8 repelling beads joined by 7 springs into a tree

Classical beads a to h move in three dimensions. Each of the springs ab, bc, bh, cd, de, ef, eg has the energy r²/2, and each of the 28 pairs of beads adds 1/r, r being their distance. Springs can cross. Enclose the lowest energy E₀.

Bounds are rounded outwards (lower ones down, upper ones up), the best c down, and energies in other dimensions up. Gaps come from the printed bounds.

For any w > 0, 1/r ≥ m(w) − wr²/2 with m = (3/2)w^(1/3), and equality at w = 1/r³. Giving each pair a weight w leaves Σ m(w) plus a quadratic form in the positions, with the matrix Ω = L − L(w), where L is the springs' graph Laplacian and L(w) that of the weights. So Ω ⪰ 0 proves E₀ ≥ Σ m(w).

Equal weights. The degrees are 1, 3, 2, 2, 3, 1, 1, 1, and det(λ − L) = λ(λ − 1)³(λ − 4)(λ³ − 7λ² + 12λ − 2). Its lowest nonzero root, 0.18639, must cover the eigenvalue 8w of L(w), so w = 0.02329 (rounded down) and E₀ ≥ 11.99.

Paths. There are 7, 8, 5, 4, 4 pairs at graph distances D = 1, 2, 3, 4, 5. Try w = c/D³. By Cauchy–Schwarz a pair's r² is at most D times the sum of r² along a shortest path, so it loads each spring there by c/D², shared equally among such paths. The loads, divided by c, are
bc de: 1 + 3/4 + 3/9 + 4/16 + 4/25 = 2.4933
cd: 1 + 2/4 + 5/9 + 4/16 + 4/25 = 2.4656
ab bh ef eg: 1 + 2/4 + 1/9 + 1/16 + 2/25 = 1.7536
Loads up to 1 keep Ω ⪰ 0, so c ≈ 0.4011. The unrounded c gives m ≈ 1.1062, 0.5531, 0.3687, 0.2765, 0.2212 and E₀ ≥ 16.00. Testing Ω directly allows c = 0.4526, for 16.66.

Free weights. E is convex in the Gram matrix of the beads, so its minimum in 7 dimensions is easy to find, and its unrounded distances give the best w, here rounded down.
pairs | D | r | w | m
ab bh ef eg | 1 | 1.204 | 0.572 | 1.24515
bc de | 1 | 1.416 | 0.351 | 1.05810
cd | 1 | 1.383 | 0.377 | 1.08361
ac ch df dg | 2 | 2.374 | 0.0747 | 0.63173
ah fg | 2 | 1.852 | 0.157 | 0.80920
bd ce | 2 | 2.800 | 0.0455 | 0.53550
ad cf cg dh | 3 | 3.688 | 0.0199 | 0.40648
be | 3 | 4.216 | 0.0133 | 0.35539
ae bf bg eh | 4 | 5.071 | 0.00766 | 0.29569
af ag fh gh | 5 | 5.903 | 0.00486 | 0.25408
Ω has the diagonal 0.159, 1.431, 1.037, 1.037, 1.431, 0.159, 0.159, 0.159, and exact elimination finds only the positive pivots 0.159, 0.279, 0.283, 0.208, 0.186, 0.001, 0.0003. So E₀ ≥ 17.5771. Weights of 14 digits (<0.01 s) give 17.587105, and with the best of 150 descents in 3D,
17.587105 ≤ E₀ ≤ 17.587106.

Relative to the upper bound, the gap is 32% with equal weights, 9.0% with paths, 5.3% with the best c and under 0.0001% with free weights. The relaxed optimum spans 3 dimensions (numerically), with Σx² = 43.0, 1.71, 1.71 along its principal axes. The best energies found in 1D (19.3545) and in 2D (17.5878) obey the same bound.